The Neumann gap of a polyomino of 26 squares

· · · A B · ·
· · C D E F ·
· · G H I J ·
· K L M N O ·
P Q R S T U V
W X Y · · · ·
· · Z · · · ·

With ∂ψ/∂n = 0 on the boundary of these 26 unit squares, the continuum −∇² has λ₁ = 0. Bound λ₂. Does the Payne–Weinberger bound for convex regions survive?

Bounds are rounded outwards (lower ones down, upper ones up). Widths come from the printed bounds.

Let m be the mean of ψ on a square. Over adjacent pairs, Σ(m − m′)² ≤ ∫|∇ψ|², and the variance within the squares is at most ∫|∇ψ|²/π². Adding the variances between and within them gives 1/λ₂ ≤ 1/a + 1/π², where a is the gap of the squares' graph Laplacian.

Dropping BE, CG, EI, FJ, GL, IN, JO, QR, RS, ST, TU, WX and XY leaves a tree. Join every pair of squares by its path. By Cauchy–Schwarz, 26/a is at most the largest total length of the paths through one link.

link | smaller side | sizes | each side's summed distances to it | total length
HM | ABCDEFGHIJ | 10, 16 | 17, 41 | 10×16 + 16×17 + 10×41 = 842
LM | KLPQRWXYZ | 9, 17 | 19, 40 | 9×17 + 17×19 + 9×40 = 836
DH | ABCDEF | 6, 20 | 7, 61 | 6×20 + 20×7 + 6×61 = 626
KL | KPQWX | 5, 21 | 8, 63 | 5×21 + 21×8 + 5×63 = 588
MN | NOTUV | 5, 21 | 7, 56 | 5×21 + 21×7 + 5×56 = 532
KQ | PQWX | 4, 22 | 4, 84 | 4×22 + 22×4 + 4×84 = 512
NO | OUV | 3, 23 | 3, 78 | 3×23 + 23×3 + 3×78 = 372
LR | RYZ | 3, 23 | 3, 70 | 3×23 + 23×3 + 3×70 = 348
PQ | PW | 2, 24 | 1, 107 | 2×24 + 24×1 + 2×107 = 286
OU | UV | 2, 24 | 1, 101 | 2×24 + 24×1 + 2×101 = 274
RY | YZ | 2, 24 | 1, 93 | 2×24 + 24×1 + 2×93 = 258
AD | AB | 2, 24 | 1, 85 | 2×24 + 24×1 + 2×85 = 242
DE | EF | 2, 24 | 1, 85 | 2×24 + 24×1 + 2×85 = 242
HI | IJ | 2, 24 | 1, 71 | 2×24 + 24×1 + 2×71 = 214
PW | W | 1, 25 | 0, 131 | 25 + 131 = 156
UV | V | 1, 25 | 0, 125 | 25 + 125 = 150
YZ | Z | 1, 25 | 0, 117 | 25 + 117 = 142
AB | B | 1, 25 | 0, 109 | 25 + 109 = 134
EF | F | 1, 25 | 0, 109 | 25 + 109 = 134
QX | X | 1, 25 | 0, 109 | 25 + 109 = 134
IJ | J | 1, 25 | 0, 95 | 25 + 95 = 120
CD | C | 1, 25 | 0, 87 | 25 + 87 = 112
NT | T | 1, 25 | 0, 83 | 25 + 83 = 108
GH | G | 1, 25 | 0, 73 | 25 + 73 = 98
MS | S | 1, 25 | 0, 67 | 25 + 67 = 92

So a ≥ 13/421 and λ₂ ≥ 0.0307. The full Laplacian has the diagonal (2, 2, 2, 4, 4, 2, 3, 4, 4, 3, 2, 4, 4, 4, 3, 2, 4, 4, 3, 3, 3, 1, 2, 3, 3, 1). With 0.161 taken off it, the pivots are 1.84, 1.30, 1.84, 2.52, 2.27, 1.40, 2.12, 2.44, 2.40, 1.20, 1.84, 2.47, 2.19, 1.73, −0.484, 1.84, 3.14, 5.12, 4.30, 3.64, 2.94, 0.499, 1.17, 1.11, 1.19, 0.0010. Only O's is negative, so a > 0.161 and λ₂ ≥ 0.158. From above, try a bilinear ψ with these corner values:

  ·   ·   · −14 −14 −15   ·   ·
  ·   ·  −8 −11 −13 −14 −15   ·
  ·   ·  −6  −7 −11 −13 −14   ·
  ·  12   5  −2  −7 −11 −12   ·
 22  17  12   4  −3  −9 −12 −13
 23  22  18  11  −2  −8 −12 −13
 24  23  21  22   ·   ·   ·   ·
  ·   ·  24  24   ·   ·   ·   ·

Summed from A to Z, ∫|∇ψ|² = (34 + 12 + 82 + 112 + 28 + 12 + 516 + 244 + 112 + 30 + 436 + 592 + 370 + 208 + 34 + 124 + 304 + 592 + 732 + 222 + 76 + 6 + 12 + 82 + 412 + 40)/6 = 904, ∫ψ² = (6100 + 7062 + 2344 + 4024 + 5866 + 7062 + 474 + 1762 + 4024 + 5640 + 4978 + 1108 + 328 + 2128 + 4372 + 15934 + 10864 + 4852 + 582 + 1200 + 3820 + 5628 + 19050 + 15916 + 11854 + 18652)/36 = 13802/3 and ∫ψ = −1/4. Without its mean, ψ gives λ₂ ≤ 0.197. On triangles of diameter h, Crouzeix–Raviart elements with Liu's correction, and conforming linear ones, give these lower and upper bounds:

h | edges | lower | upper | width/upper | time
1 | 170 | 0.169 | 0.197 | 14% | 10 ms
1/2 | 652 | 0.176 | 0.188 | 6.4% | 30 ms
1/4 | 2552 | 0.1799 | 0.1841 | 2.3% | 60 ms
1/8 | 10096 | 0.1811 | 0.1828 | 0.93% | 0.5 s (also bounding λ₃ to λ₆)

The farthest corners are 5 apart across and 6 in height. For a convex region, Payne and Weinberger would give λ₂ ≥ π²/61 ≥ 0.161. Here it happens to hold, since λ₂ ≥ 0.1811.